¹⁸⁶Pb in the i13/2–p3/2–f5/2–p1/2 shell model with a Gaussian force, spin 2

¹⁸⁶Pb is modelled as four neutrons outside an inert ¹⁸²Pb core, in the finite basis of the orbits 0i13/2, 2p3/2, 1f5/2 and 2p1/2 at ε = 0, 0.7, 1 and 1.6 MeV. They interact only through the force v exp(−r₁₂²/(0.8 b)²), for oscillator orbitals of length b, with v = −40 MeV in spin singlets and 8 MeV in triplets. Bound E, the lowest of the 71 levels with spin I = 2 and either parity.

Bounds are rounded outwards (lower ones down, upper ones up). Gaps come from the printed numbers.

Some diagonal elements of the interaction V, in MeV:
i13/2–i13/2, J = 0, 2, 4, 6, 8, 10, 12: −1.13, −0.48, −0.23, −0.14, −0.09, −0.05, −0.03
i13/2–p3/2, J = 5…8: −0.34, 0.02, −0.12, 0.08
i13/2–f5/2, J = 4…9: 0.14, 0.01, 0.02, −0.10, −0.01, −0.44
p3/2–p3/2, J = 0, 2: −1.04, −0.25
p3/2–f5/2, J = 1…4: 0.14, −0.03, −0.0007, −0.40
f5/2–f5/2, J = 0, 2, 4: −0.75, −0.23, −0.08
Between J = 0 pairs in i13/2, p3/2, f5/2, p1/2, V ≈ [−1.13, −0.29, −0.53, −0.22; −0.29, −1.04, −0.44, −0.81; −0.53, −0.44, −0.75, −0.29; −0.22, −0.81, −0.29, −0.46].

Average over all determinants of (i13/2)⁴. Pair counts times means of the unrounded V are 6·(−0.120) for i13/2–i13/2. With Σε = 0, this centroid, taken without regard to spin, is −0.72.

H is the sum over 6 pairs of V + (ε₁ + ε₂)/3, whose lowest eigenvalues are at least −1.749 (J = 0⁺), −0.700 (J = 0⁺), −0.698 (J = 2⁺) and −0.309 (J = 2⁺). So E ≥ 6·(−1.749) ≥ −10.50. By Yang's bound one pair state holds at most 4·24/(2·26) = 24/13 pairs, so filling the multiplets gives E ≥ (24/13)·(−1.749) + (24/13)·(−0.700) + (30/13)·(−0.698) ≥ −6.14.

Minimizing ⟨H⟩ over two-body density matrices that obey necessary conditions gives a lower bound. Coupled to good angular momentum, the matrix has 67 entries, with ⟨I²⟩ = 6 (which fixes the spin only on average). D, Q and G require ⟨O†O⟩ ≥ 0 for O = aa, a†a† and a†a, and T1 and T2 require ⟨O†O + OO†⟩ ≥ 0 for a†a†a† and a†a†a, in blocks labelled by the rank and parity of O. Where a row's optimum clearly violates a block not yet imposed, one is named.
conditions | blocks, largest size | E ≥ | gap | violated eigenvalue | time
D | 15, 6 | −8.25 | 484% | G(1⁺): −0.82 | 40 ms
DQ | 30, 6 | −8.25 | 484% | G(1⁺): −0.82 | 60 ms
DG | 35, 9 | −2.88 | 67% | T2(9/2⁺): −0.013 | 80 ms
DQG | 50, 9 | −2.88 | 67% | T2(9/2⁺): −0.013 | 60 ms
+T1 | 80, 16 | −2.88 | 67% | T2(9/2⁺): −0.013 | 0.2 s
+T2 | 115, 50 | −2.86 | 66% | – | 1 s
From above, diagonalization in the better parity sector (486 states, 40 ms) gives −2.01. So −2.86 ≤ E ≤ −2.01 MeV, with the lower bound from the +T2 row, whose own certificate isn't printed. Gaps to that upper bound are shares of 1.29 MeV, the trial state's gain below the centroid.

In the trial state, the DQG certificate's squares make up its gap of 0.87 MeV (G 99%, D 1%). Of its 20 G blocks, these matter most. Listed, from unrounded values, are the lowest eigenvalue at the DQ optimum, the MeV lost if the block is dropped, its squares' value in the trial state, and the main transitions in its leading square.
block | eigenvalue | loss | value | transitions
(1⁺) | −0.82 | 0.90 | 0.01 | 25% f5/2→f5/2, 21% p3/2→p3/2, 16% i13/2→i13/2
(3⁺) | −0.82 | 0.068 | 0.10 | 56% i13/2→i13/2, 25% p3/2→p3/2, 8% f5/2→f5/2
(4⁻) | −0.10 | 0.033 | 0.05 | 86% f5/2→i13/2, 14% i13/2→f5/2
(9⁺) | −0.04 | 0.032 | 0.15 | 100% i13/2→i13/2
(5⁺) | −0.21 | 0.029 | 0.18 | 96% i13/2→i13/2
(5⁻) | −0.18 | 0.014 | 0.04 | 47% p3/2→i13/2, 35% f5/2→i13/2, 13% i13/2→p3/2
(6⁻) | −0.18 | 0.011 | 0.05 | 43% p1/2→i13/2, 29% f5/2→i13/2, 14% p3/2→i13/2
(7⁻) | −0.18 | 0.0051 | 0.03 | 40% p1/2→i13/2, 39% f5/2→i13/2, 7% p3/2→i13/2

The orbits' occupations (uncertified), and the number of pairs in the fullest J = 0 state:
optimum | i13/2 | p3/2 | f5/2 | p1/2 | pairs
DQ | 1.22 | 1.65 | 0.62 | 0.51 | 5.05
DQG | 3.37 | 0.31 | 0.25 | 0.06 | 1.75
+T1 | 3.37 | 0.31 | 0.25 | 0.06 | 1.75
+T2 | 3.39 | 0.30 | 0.25 | 0.06 | 1.76
diagonalization | 3.64 | 0.17 | 0.14 | 0.04 | 0.76

The lowest level of each of these spins, with the same H, has these two lower bounds and upper bound:
I | DQG | +T2 | E ≤
0 | −2.90 | −2.89 | −2.88
2 | −2.88 | −2.86 | −2.01
4 | −2.85 | −2.79 | −1.72
6 | −2.79 | −2.68 | −1.62
8 | −2.69 | −2.51 | −1.57
10 | −2.56 | −2.30 | −1.53
Above the I = 0 level, I = 2 lies at 0.02 to 0.88, I = 4 lies at 0.09 to 1.17 and I = 6 lies at 0.20 to 1.27 MeV, and I = 8 and 10 lie above it too. A mixture of the I = 0 and 10 trial states has the same ⟨I²⟩ as I = 2 and an energy of at most −2.80, so no further positivity condition could lift that spin's bound above that energy.